28 particles with the Coulomb repulsion 1/r in a periodic 2D cell

28 identical classical particles lie in a periodic cell of area 28, which is a 1 : 3 rectangle. They and their images interact by v(r) = 1/r, in a uniform neutralizing background. Enclose e₀, the least value of the energy per particle e.

Bounds, including those on the frustration, are rounded outwards (lower ones down, upper ones up). Gaps come from the printed bounds.

The edges are 3.055, 9.165, and the wave exp(2πik·x) with indices (n₁ n₂) has k² = q/84, where q = 9n₁² + n₂². Take Ewald's split v = s + w with s = erfc(√π r)/r, and let a hat denote the Fourier transform. Then e = b + ½ Σ s(r) + ½ Σ m ŵ(k). The first sum is over a particle's partners and images, averaged over particles, and the second over k ≠ 0, with m = |Σ exp(2πik·x)|²/784. The constant is b = [−ŝ(0) − w(0)]/2 = −2. Both sums are nonnegative, and a particle's own images give 6.19×10⁻¹⁵, so e₀ ≥ −2.0000.

A Bravais lattice fits if its reciprocal basis has integer indices with determinant ±28. The best found are:
basis | q | first three r (partners) | ½ Σ s | ½ Σ m ŵ | e, at most
(3 2) (2 −8) | 85, 100 | 1.006 (2), 1.091 (2), 1.139 (2) | 0.02112 | 0.02112 | −1.9577
(3 −1) (1 9) | 82, 90 | 0.988 (2), 1.035 (2), 1.272 (2) | 0.02375 | 0.02375 | −1.9525
(2 7) (2 −7) | 85, 85 | 1.006 (4), 1.309 (2), 1.528 (2) | 0.02411 | 0.02411 | −1.9517
(2 −6) (3 5) | 72, 106 | 0.926 (2), 1.123 (2), 1.244 (2) | 0.0278 | 0.0278 | −1.9444
None of 304 numerical descents beats the first.

Following Delsarte and Yudin, move a function g(x) = Σ g_k cos(2πk·x)/28 from the first sum to the second. Both stay nonnegative if g lies below s summed over images and g_k ≥ −ŵ(k), and the bound rises by [g₀ − g(0)]/2. Linear programs find g, and Taylor bounds on boxes prove the inequality. Gaps are relative to the 0.0423 between b and the upper bound. Unused waves have g_k = 0, so their ½ Σ m ŵ is dropped, which is listed for the best trial on the same scale. The relaxed (dual) optimum can give an unused wave an impossible m ≤ −0.002, and the first with k² < 5.5 is named.
q up to | waves | lower bound | gap | dropped | violated | seconds
25 | 28 | −1.9938 | 85% | 50% | m(1 5) = −0.49 | 0.2
52 | 58 | −1.9840 | 62% | 50% | m(1 7) = −0.26 | 0.2
90 | 100 | −1.9777 | 47% | 22% | m(0 11) = −0.017 | 0.5
181 | 198 | −1.9600 | 5.4% | under 0.1% | m(4 7) = −0.084 | 0.6
277 | 294 | −1.9594 | 4.0% | under 0.1% | m(4 12) = −0.11 | 1.4
421 | 436 | −1.9594 | 4.0% | under 0.1% | m(4 17) = −0.0070 | 2.2
So −1.9594 ≤ e₀ ≤ −1.9577.

Some waves of the best certificate, with m averaged over those related by symmetry (uncertified; 0 means zero within the solvers' tolerance):
indices | number | q | k | ŵ | ŵ + g_k | m, relaxed | m, trial
(0 1) | 2 | 1 | 0.109 | 7.19 | 7.22 | 0 | 0
(0 2) | 2 | 4 | 0.218 | 2.68 | 2.70 | 0 | 0
(0 3) | 2 | 9 | 0.327 | 1.26 | 1.27 | 0 | 0
(0 8) | 2 | 64 | 0.873 | 0.0328 | 0.0110 | 0 | 0
(2 6) | 4 | 72 | 0.926 | 0.0219 | 0.0040 | 0 | 0
(1 8) | 4 | 73 | 0.932 | 0.0209 | 0.00466 | 0 | 0
(0 9) | 2 | 81 | 0.982 | 0.0141 | 0 | 0.065 | 0
(3 0) | 2 | 81 | 0.982 | 0.0141 | 0.00016 | 0 | 0
(3 1) | 4 | 82 | 0.988 | 0.0134 | 0 | 0.11 | 0
(2 7) | 4 | 85 | 1.006 | 0.0116 | 0 | 0.00093 | 0
(3 2) | 4 | 85 | 1.006 | 0.0116 | 2.8×10⁻⁵ | 0 | 0.50
(1 9) | 4 | 90 | 1.035 | 0.00915 | 0 | 0.16 | 0
(3 3) | 4 | 90 | 1.035 | 0.00915 | 0 | 0.15 | 0
(3 4) | 4 | 97 | 1.075 | 0.00658 | 0 | 0.096 | 0
(0 10) | 2 | 100 | 1.091 | 0.00572 | 0 | 0.51 | 0
(2 8) | 4 | 100 | 1.091 | 0.00572 | 0 | 0.28 | 0.50
(3 5) | 4 | 106 | 1.123 | 0.00433 | 0 | 0.39 | 0
(1 10) | 4 | 109 | 1.139 | 0.00377 | 0 | 0.0090 | 0.50
(2 9) | 4 | 117 | 1.180 | 0.00262 | 0.00015 | 0 | 0
(3 6) | 4 | 117 | 1.180 | 0.00262 | 0 | 0.037 | 0
(4 12) | 4 | 288 | 1.852 | 1.87×10⁻⁶ | 5.4×10⁻⁵ | 0 | 0.50
Over all waves, and from unrounded values, the trial's ½ Σ (ŵ + g_k) m is 5% of the gap, with 3% from (4 12), and its pairs' s − g is the rest.

The infinite triangular crystal has e = −1.96052. This cell provably frustrates it, by between 0.0011 and 0.0029 per particle.